Enclosing the natural occupation numbers of acridine

Acridine, C₁₃H₉N, has the SMILES c1ccc2nc3ccccc3cc2c1, whose order numbers its heavy atoms. It is held planar, with these (y, z) in Å and their images under y → −y: C1 (−3.64, 0.57), C2 (−3.59, −0.86), C3 (−2.38, −1.51), C4 (−1.15, −0.78), N5 (0, −1.47), C10 (2.49, 1.31), C11 (1.21, 0.66), C12 (0, 1.36). Hydrogens lie on the outer bisectors, with C–H = 1.09 Å. Ĥ is the Coulomb Hamiltonian of 6 of its 14 valence π electrons (88 electrons in all are frozen) in 10 orbitals: π₅² π₆² π₇² of Hartree–Fock (RHF) in 6-31G, and the 7 virtual π combinations closest to the STO-3G space. Its rounded integrals define a finite-basis problem, not the continuum one. Energies are in mEh, with totals counted from E(RHF) = −551.783 Eh. The Fock levels are π₅ −349, π₆ −318 (16% each on C11 and C13), π₇ −276 (15% on N5), π₈ 112 (22% on C12), π₉ 188 (16% each on C4 and C6), π₁₀ 233, π₁₁ 293 (17% on N5), π₁₂ 314 (16% each on C2 and C8), π₁₃ 431 and π₁₄ 507 (13% each on C11 and C13). Percentages are uncertified weights of orbitals on atoms and, below, of vectors in excitations i → a of the RHF determinant (only the largest are listed).

ψ is the lowest of 2500 ¹A₁ states (in C₂v), and n₁ ≥ … ≥ n₁₀ are the eigenvalues of its spin-summed one-electron density matrix. Given sharp floors L under its energy and β under the next level, bound them from the energies E and occupations of trial states φ: Ritz vectors in the Hartree–Fock determinant's Krylov spaces. Bounds are rounded outwards. Widths are taken from the printed bounds; other table entries, intermediate steps and diagnostics use unrounded values.

As an exception, sums of occupations come from their rounded bounds. The margin (±) from Weyl's inequality is rounded up.

The second ¹A₁ level (85% π₇ → π₈), rounded down, is β = 197. A verified Cholesky factorization of Ĥ − β plus a rank-one term proves that only ψ lies below it (this step needs the whole matrix, and is not timed below). A converged Temple bound gives L ≈ −47.4842. By Eckart, the angle between φ and ψ has sin²θ ≤ (E − L)/(β − L). Half of any orbital's occupation is a probability, sin²α, and no measurement separates two states by more than their angle, so α moves by at most θ. By min–max this holds for each n_k.

Krylov 4 lies 0.42324 above L, so θ ≤ arcsin √(0.42324/244.484) ≈ 0.04162. Its n₄ = 0.0387 has α = 0.1395, so ψ's lies between 2 sin²(0.1395 − θ) and 2 sin²(0.1395 + θ), in [0.019, 0.065]. Its n₃ = 1.9517 has α = 1.4147, so ψ's lies between 2 sin²(1.4147 − θ) and 2 sin²(1.4147 + θ), in [1.922, 1.974]. Weyl's inequality with the trace distance gives only n₄ = 0.0387 ± 0.0833, which does not even prove it positive. The last column divides by the uncertified true n₄ = 0.0459.
φ | dimension | ms to find φ | E − L | θ ≤ | true θ (uncertified) | n₃ of φ | of ψ | n₄ of φ | of ψ | width/n₄
RHF | 1 | <0.1 | 47.5 | 0.457 | 0.25 | 2 | [1.611, 2] | 0 | [0, 0.389] | 8.5
Krylov 2 | 2 | 7 | 6.24 | 0.161 | 0.097 | 1.9706 | [1.845, 2] | 0.0179 | [0, 0.128] | 2.8
Krylov 4 | 4 | 14 | 0.423 | 0.0417 | 0.028 | 1.9517 | [1.922, 1.974] | 0.0387 | [0.019, 0.065] | 1.0
Krylov 6 | 6 | 19 | 0.0501 | 0.0144 | 0.0099 | 1.9479 | [1.938, 1.957] | 0.0444 | [0.036, 0.054] | 0.39
Krylov 8 | 8 | 25 | 0.00609 | 0.00500 | 0.0035 | 1.9467 | [1.9434, 1.9499] | 0.0458 | [0.0428, 0.0488] | 0.13
Krylov 12 | 12 | 36 | 0.000100 | 0.000641 | 0.00049 | 1.9464 | [1.94603, 1.94687] | 0.0460 | [0.04557, 0.04635] | 0.017

With Krylov 12's θ ≤ 0.000641:
occupation | φ's natural orbital | in φ | α | in ψ
n₁ | 79% π₅ | 1.96476 | 1.43766 | [1.96441, 1.96510]
n₂ | 79% π₆ | 1.96304 | 1.43443 | [1.96269, 1.96339]
n₃ | 100% π₇ | 1.94645 | 1.40642 | [1.94603, 1.94687]
n₄ | 94% π₈ | 0.04596 | 0.15217 | [0.04557, 0.04635]
n₅ | 93% π₁₀ | 0.02918 | 0.12108 | [0.02886, 0.02949]
n₆ | 93% π₉ | 0.02832 | 0.11928 | [0.02801, 0.02863]
n₇ | 56% π₁₁ | 0.00955 | 0.06916 | [0.00937, 0.00973]
n₈ | 57% π₁₂ | 0.00735 | 0.06067 | [0.00719, 0.00751]
n₉ | 100% π₁₃ | 0.00378 | 0.04351 | [0.00367, 0.00390]
n₁₀ | 99% π₁₄ | 0.00162 | 0.02846 | [0.00154, 0.00170]

The weak occupations, from n₄ on, add up to [0.1242, 0.1274], while 6 less the others gives [0.1246, 0.1269]. Between 0.02 and 1.98, a common rule for choosing active orbitals, lie n₁ to n₆, and provably no others. Lowering L by 0.1 would widen n₄ to [0.034, 0.059], by 1 to [0.015, 0.092] and by 10 to [0, 0.238].